A spin-1 Coulomb problem with Rashba coupling

In effective atomic units, H = ½p² + 2(S_xp_y − S_yp_x) − 1/r, with spin-1 matrices S. Enclose E, the lowest level with J_z = L_z + S_z = 1, in the 2D continuum.

Bounds are rounded outwards (lower ones down, upper ones up), and each ε up to which W ≥ 0 is proved is rounded down. Gaps and percentages come from the printed numbers.

Without the attraction, H₀ has the lowest band ½p² − √((2p_y)² + (2p_x)²). Its minimum is at |p| = 2, where the energy is E₀ = −2²/2 = −2.

Absorbing the coupling into a matrix gauge field costs at most (4 + 4)/2, so the diamagnetic inequality gives E ≥ −2 − 4 = −6. Giving 0.245p² to the attraction puts its lowest level in this sector, n = 1/2, at −2/0.49. Then the band of H₀ − 0.245p² starts at −2²/1.02 = −200/51. Together, E ≥ −8.004. From above, the trial function e^(−λr) with n, m, spin = 1/2, 0, +1 has ⟨H⟩ = 0.5λ² − 2λ, and λ = 2 gives E ≤ −2.

To prove E ≥ ε, show that H − ε has no negative eigenvalue. For a share t of the kinetic energy, write H − ε = [t(p² + λ²)/2 − 1/r] + W. The bracket is diagonal in the Sturmians, which are Coulomb functions with the common exponent λ and ⟨1/r⟩ = 1. Its entries are tλn − 1, with n = radial nodes + |m| + ½, so only the first few are negative. If W ≥ 0, then W ≥ WP(PWP)⁻¹PW for any projector P (Aronszajn), and with P on a few Sturmians that leaves a finite matrix. For one function φ, with w = ⟨s, Wφ⟩ on each Sturmian s, the determinant changes sign, so that one negative eigenvalue is lifted, if ⟨φ, Wφ⟩ + Σw²/(tλn − 1) < 0. Sturmians left out of a table have w = 0.

Take t = 0.39, λ = 3 and ε = −5.04. Then the band of H₀ − 0.195p² starts at −2²/1.22 = −200/61. That is at least ε + tλ²/2 = −3.285, so W ≥ 0. For the single Sturmian φ with n, m, spin = 1/2, 0, +1,
  Wφ = [0.915/r + 0.54 + 2(S_xp_y − S_yp_x)]φ.
The table has each operator's element between s and φ at λ = 1. By scaling, w is their sum with the weights 0.54/3 = 0.18 and 2, plus 0.915 for s = φ.
s (n, m, spin) | overlap | S_xp_y − S_yp_x | w | tλn − 1 | w²/(tλn − 1)
1/2, 0, +1 | 1/2 | 0 | 1.005 | −0.415 | −2.434
3/2, 0, +1 | −1/2 | 0 | −0.09000 | 0.755 | 0.01073
3/2, 1, 0 | 0 | 1/2 | 1.000 | 0.755 | 1.325
The last column and ⟨φ, Wφ⟩ = 1.005 add up to −0.093 < 0. That lifts the bracket's only negative entry, so E ≥ −5.04.

A mixture φ = Σ c·s does better, at t = 0.31, λ = 3 and ε = −4.34. Then the band of H₀ − 0.155p² starts at −2²/1.38 = −200/69. That covers ε + tλ²/2 = −2.945. With ⟨X⟩ for ⟨s, Xφ⟩ at λ = 3,
  w = ⟨s, Wφ⟩ = 2.07·n·c − 0.16⟨1⟩ + 2⟨S_xp_y − S_yp_x⟩.
s (n, m, spin) | c | ⟨1⟩ | ⟨S_xp_y − S_yp_x⟩ | w | tλn − 1 | w²/(tλn − 1)
1/2, 0, +1 | 15 | 2.5000 | −3.0000 | 9.1250 | −0.535 | −155.64
3/2, 0, +1 | 0 | −2.1667 | 0 | 0.34667 | 0.395 | 0.304
3/2, 1, 0 | −6 | −3.00000 | 10.4495 | 2.7490 | 0.395 | 19.132
5/2, 0, +1 | −1 | −0.83333 | 3.0000 | 0.95833 | 1.325 | 0.693
5/2, 1, 0 | 0 | 1.73205 | 0 | −0.27713 | 1.325 | 0.0580
5/2, 2, −1 | 2 | 1.6667 | −7.3485 | −4.6137 | 1.325 | 16.065
7/2, 0, +1 | 0 | 0.50000 | 0 | −0.080000 | 2.255 | 0.00284
7/2, 1, 0 | 0 | 0 | −2.2247 | −4.4494 | 2.255 | 8.7792
7/2, 2, −1 | 0 | −0.74536 | 0 | 0.11926 | 2.255 | 0.00631
Here Σ cw = 110.2 and the last column sums to −110.6. Their total is negative, so E ≥ −4.34.

Now P takes all Sturmians with n ≤ N. The upper bound is Rayleigh–Ritz's in the same shells, with its own λ, and both are checked in interval arithmetic.
N | functions | λ | t | lower | upper | gap/binding | seconds, given λ
1/2 | 1 | 3 | 0.39 | −5.04 | −2.0 | 1.3 | 0.008
3/2 | 3 | 3 | 0.325 | −4.44 | −3.55 | 0.39 | 0.009
5/2 | 6 | 2.9 | 0.32 | −4.299 | −4.199 | 0.044 | 0.007
9/2 | 12 | 2.9 | 0.317 | −4.2666 | −4.2630 | 0.0016 | 0.009
13/2 | 18 | 2.9 | 0.317 | −4.265444 | −4.265332 | 4.9e-5 | 0.009
19/2 | 27 | 2.9 | 0.317 | −4.26540890 | −4.26540827 | 2.8e-7 | 0.01
The binding energy obeys 2.26540827 ≤ E₀ − E ≤ 2.26540890, and relative gaps use its lower end. The earlier lower bounds fall short of the best upper one by 77% (diamagnetic inequality), 165% (shared kinetic energy), 34% (one-function projection) and 3.3% (mixture).

Perturbation theory from −2 adds −2 (|m| = 1) at second order. Its total, −4.000, is above the best upper bound by 12% of the binding energy.

At N = 13/2 and λ = 2.9, a small t leaves more Sturmians with tλn < 1, and a large t makes W ≥ 0 fail sooner:
t | 1/(tλ) | W ≥ 0 is proved up to ε = | lower
0.03 | 11.5 | −2.189 | none found
0.08 | 4.31 | −2.511 | −4.2667
0.2 | 1.72 | −3.341 | −4.26560
0.317 | 1.09 | −4.262 | −4.265444
0.63 | 0.547 | −8.055 | −8.06

The best Ritz function's moments (uncertified), with the first trial's in brackets, are ⟨1/r⟩ ≈ 3.90 (4.00), ⟨r⟩ ≈ 0.501 (0.500), ⟨S_xp_y − S_yp_x⟩ ≈ −2.32 (0) and ⟨S_z⟩ ≈ 0.459 (1.00). The weights of abs(m) = 0, 1 and 2 are 0.5547, 0.3496 and 0.0957.

Other levels, bounded the same way:
sector | level | lower | upper | level − E ≥ | ≤
J_z = 0 | 1 | −5.0391 | −5.0390 | −0.7737 | −0.7735
J_z = 2 | 1 | −2.7680 | −2.7679 | 1.4974 | 1.4976

Varying a factor on the coupling:
factor | E₀ | binding at least | at most
0.3 | −0.18 | 2.0054 | 2.0055
0.7 | −0.98 | 2.1022 | 2.1023
1 | −2 | 2.2654 | 2.2655
1.4 | −3.92 | 2.5427 | 2.5428